Bounding H² instead of H: seven Pauli strings on four qubits

Each site has a spin ½ with Pauli matrices X, Y, Z, and a string is a product of these. Enclose the lowest eigenvalue E₀ of
  (a) H = −Y₃ − 3X₁X₂ − 3Z₁X₂ − 3Z₁Z₄ − 2X₁Z₃Y₄ + 3Y₂X₃X₄ − Y₂Y₃Y₄
  (b) H = 3Y₃ − 2X₁X₂ − 2Z₁X₂ + Z₁Z₄ + X₁Z₃Y₄ + Y₂X₃X₄ − 2Y₂Y₃Y₄
  (c) H = 2Y₃ − 3X₁X₂ + 2Z₁X₂ − 2Z₁Z₄ + X₁Z₃Y₄ − 2Y₂X₃X₄ − Y₂Y₃Y₄

Bounds are rounded outwards (lower ones down, upper ones up). Percentages come from the rounded numbers as printed.

(a) A sum Σ aP of mutually anticommuting strings squares to Σ a², so it is at least −√(Σ a²). Splitting the terms into such groups,
  −3X₁X₂ + 3Y₂X₃X₄ − 3Z₁Z₄ ≥ −√(9 + 9 + 9) = −3√3
  −3Z₁X₂ − 2X₁Z₃Y₄ − Y₂Y₃Y₄ ≥ −√(9 + 4 + 1) = −√14
  −Y₃ ≥ −1
and E₀ ≥ −1 − 3√3 − √14 ≥ −9.9379.

In H², only commuting pairs leave cross terms:
  2(−Y₃)(−3X₁X₂) = 6X₁X₂Y₃
  2(−Y₃)(−3Z₁X₂) = 6Z₁X₂Y₃
  2(−Y₃)(−3Z₁Z₄) = 6Z₁Y₃Z₄
  2(−Y₃)(−Y₂Y₃Y₄) = 2Y₂Y₄
  2(−3X₁X₂)(−2X₁Z₃Y₄) = 12X₂Z₃Y₄
  2(−3Z₁X₂)(−3Z₁Z₄) = 18X₂Z₄
  2(−3Z₁Z₄)(−2X₁Z₃Y₄) = 12Y₁Z₃X₄
  2(−2X₁Z₃Y₄)(3Y₂X₃X₄) = −12X₁Y₂Y₃Z₄
  2(3Y₂X₃X₄)(−Y₂Y₃Y₄) = 6Z₃Z₄
So H² = 42 + 6X₁X₂Y₃ + 6Z₁X₂Y₃ + 6Z₁Y₃Z₄ + 2Y₂Y₄ + 12X₂Z₃Y₄ + 18X₂Z₄ + 12Y₁Z₃X₄ − 12X₁Y₂Y₃Z₄ + 6Z₃Z₄.

Grouping again,
  6X₁X₂Y₃ + 6Z₁X₂Y₃ + 6Z₃Z₄ + 2Y₂Y₄ ≤ √(36 + 36 + 36 + 4) = 4√7
  12Y₁Z₃X₄ + 18X₂Z₄ − 12X₁Y₂Y₃Z₄ + 12X₂Z₃Y₄ ≤ √(144 + 324 + 144 + 144) = 6√21
  6Z₁Y₃Z₄ ≤ 6
Thus H² ≤ 48 + 4√7 + 6√21 and E₀ ≥ −9.2779.

For an upper bound, start from the uniform mixture with Z₁X₂ = Y₃ = Z₁Z₄ = 1. With c = cos θ and s = sin θ, U = exp(iθG/2) has U†PU = cP + i·sPG if P anticommutes with G. Apply U in turn for
  G = Y₁, c₁ = 15/17, s₁ = −8/17
  G = Y₂Z₃X₄, c₂ = 12/13, s₂ = −5/13
  G = X₁X₃Y₄, c₃ = 12/13, s₃ = −5/13
Only products of the fixed strings have nonzero means in the starting state, so ⟨Y₃⟩ = c₂c₃ = 144/169, ⟨X₁X₂⟩ = −s₁c₂ = 96/221, ⟨Z₁X₂⟩ = c₁c₂c₃ = 2160/2873, ⟨Z₁Z₄⟩ = c₁c₂ = 180/221, ⟨X₁Z₃Y₄⟩ = −c₂s₃ = 60/169, ⟨Y₂X₃X₄⟩ = s₂c₃ = −60/169, ⟨Y₂Y₃Y₄⟩ = 0. This gives ⟨H⟩ = −144/169 − 3·(96/221) − 3·(2160/2873) − 3·(180/221) − 2·(60/169) + 3·(−60/169) ≤ −8.6293.

Hence −9.2779 ≤ E₀ ≤ −8.6293, a gap of 7.5% of the trial energy's depth below the spectrum's mean (at 0). Numerically (uncertified) E₀ ≈ −9.0347, so the upper bound has 63% of the slack.

(b) Grouping the terms,
  −2X₁X₂ − 2Z₁X₂ − 2Y₂Y₃Y₄ ≥ −√(4 + 4 + 4) = −2√3
  3Y₃ + X₁Z₃Y₄ ≥ −√(9 + 1) = −√10
  Y₂X₃X₄ + Z₁Z₄ ≥ −√(1 + 1) = −√2
and E₀ ≥ −√2 − 2√3 − √10 ≥ −8.0406.

The cross terms are
  2(3Y₃)(−2X₁X₂) = −12X₁X₂Y₃
  2(3Y₃)(−2Z₁X₂) = −12Z₁X₂Y₃
  2(3Y₃)(Z₁Z₄) = 6Z₁Y₃Z₄
  2(3Y₃)(−2Y₂Y₃Y₄) = −12Y₂Y₄
  2(−2X₁X₂)(X₁Z₃Y₄) = −4X₂Z₃Y₄
  2(−2Z₁X₂)(Z₁Z₄) = −4X₂Z₄
  2(Z₁Z₄)(X₁Z₃Y₄) = 2Y₁Z₃X₄
  2(X₁Z₃Y₄)(Y₂X₃X₄) = 2X₁Y₂Y₃Z₄
  2(Y₂X₃X₄)(−2Y₂Y₃Y₄) = 4Z₃Z₄
So H² = 24 − 12X₁X₂Y₃ − 12Z₁X₂Y₃ + 6Z₁Y₃Z₄ − 12Y₂Y₄ − 4X₂Z₃Y₄ − 4X₂Z₄ + 2Y₁Z₃X₄ + 2X₁Y₂Y₃Z₄ + 4Z₃Z₄.

Grouping again,
  −12X₁X₂Y₃ − 12Z₁X₂Y₃ + 4Z₃Z₄ − 12Y₂Y₄ − 4X₂Z₃Y₄ ≤ √(144 + 144 + 16 + 144 + 16) = 4√29
  2Y₁Z₃X₄ + 6Z₁Y₃Z₄ + 2X₁Y₂Y₃Z₄ ≤ √(4 + 36 + 4) = 2√11
  −4X₂Z₄ ≤ 4
Thus H² ≤ 28 + 2√11 + 4√29 and E₀ ≥ −7.495.

For an upper bound, take these blocks side by side (unnormalized, with Z = 1 on ↑):
  |↑⟩ − 3|↓⟩ on site 1, with ⟨X₁⟩ = −3/5, ⟨Z₁⟩ = −4/5
  6|↑↑↑⟩ + |↑↑↓⟩ − 5i|↑↓↑⟩ − 2i|↑↓↓⟩ − 6|↓↑↑⟩ + |↓↑↓⟩ + 5i|↓↓↑⟩ − 2i|↓↓↓⟩ on sites 2, 3 and 4, with ⟨X₂⟩ = −28/33, ⟨Y₃⟩ = −32/33, ⟨Z₄⟩ = 28/33, ⟨Z₃Y₄⟩ = 0, ⟨Y₂X₃X₄⟩ = −7/33, ⟨Y₂Y₃Y₄⟩ = 17/33
A term's mean is the product of its parts' means in the blocks. This gives ⟨H⟩ = 3·(−32/33) − 2·(−3/5)·(−28/33) − 2·(−4/5)·(−28/33) + (−4/5)·(28/33) − 7/33 − 2·(17/33) = −1189/165 ≤ −7.2060.

Hence −7.495 ≤ E₀ ≤ −7.2060, a gap of 4.0% of the trial energy's depth below the spectrum's mean (at 0). Numerically E₀ ≈ −7.3221, so the lower bound has 60% of the slack.

(c) Grouping the terms,
  −3X₁X₂ − 2Y₂X₃X₄ − 2Z₁Z₄ ≥ −√(9 + 4 + 4) = −√17
  2Z₁X₂ + X₁Z₃Y₄ − Y₂Y₃Y₄ ≥ −√(4 + 1 + 1) = −√6
  2Y₃ ≥ −2
and E₀ ≥ −2 − √6 − √17 ≥ −8.5726.

The cross terms are
  2(2Y₃)(−3X₁X₂) = −12X₁X₂Y₃
  2(2Y₃)(2Z₁X₂) = 8Z₁X₂Y₃
  2(2Y₃)(−2Z₁Z₄) = −8Z₁Y₃Z₄
  2(2Y₃)(−Y₂Y₃Y₄) = −4Y₂Y₄
  2(−3X₁X₂)(X₁Z₃Y₄) = −6X₂Z₃Y₄
  2(2Z₁X₂)(−2Z₁Z₄) = −8X₂Z₄
  2(−2Z₁Z₄)(X₁Z₃Y₄) = −4Y₁Z₃X₄
  2(X₁Z₃Y₄)(−2Y₂X₃X₄) = −4X₁Y₂Y₃Z₄
  2(−2Y₂X₃X₄)(−Y₂Y₃Y₄) = −4Z₃Z₄
So H² = 27 − 12X₁X₂Y₃ + 8Z₁X₂Y₃ − 8Z₁Y₃Z₄ − 4Y₂Y₄ − 6X₂Z₃Y₄ − 8X₂Z₄ − 4Y₁Z₃X₄ − 4X₁Y₂Y₃Z₄ − 4Z₃Z₄.

Grouping again,
  −12X₁X₂Y₃ + 8Z₁X₂Y₃ − 4Z₃Z₄ − 4Y₂Y₄ − 6X₂Z₃Y₄ ≤ √(144 + 64 + 16 + 16 + 36) = 2√69
  −4Y₁Z₃X₄ − 8X₂Z₄ − 4X₁Y₂Y₃Z₄ ≤ √(16 + 64 + 16) = 4√6
  −8Z₁Y₃Z₄ ≤ 8
Thus H² ≤ 35 + 4√6 + 2√69 and E₀ ≥ −7.8366.

For an upper bound, take these blocks side by side:
  2|↑↑⟩ + (2 + i)|↑↓⟩ + (6 + 2i)|↓↑⟩ + 6|↓↓⟩ on sites 1 and 2, with ⟨X₁⟩ = 48/85, ⟨Z₁⟩ = −67/85, ⟨Y₂⟩ = −4/17, ⟨X₁X₂⟩ = 52/85, ⟨Z₁X₂⟩ = −64/85
  4|↑↓⟩ − |↓↑⟩ − 4i|↓↓⟩ on sites 3 and 4, with ⟨Y₃⟩ = −32/33, ⟨Z₄⟩ = −31/33, ⟨X₃X₄⟩ = ⟨Y₃Y₄⟩ = ⟨Z₃Y₄⟩ = −8/33
This gives ⟨H⟩ = 2·(−32/33) − 3·(52/85) + 2·(−64/85) − 2·(−67/85)·(−31/33) + (48/85)·(−8/33) − 2·(−4/17)·(−8/33) − (−4/17)·(−8/33) = −1322/187 ≤ −7.0695.

Hence −7.8366 ≤ E₀ ≤ −7.0695, a gap of 11% of the trial energy's depth below the spectrum's mean (at 0). Numerically E₀ ≈ −7.5624, so the upper bound has 64% of the slack.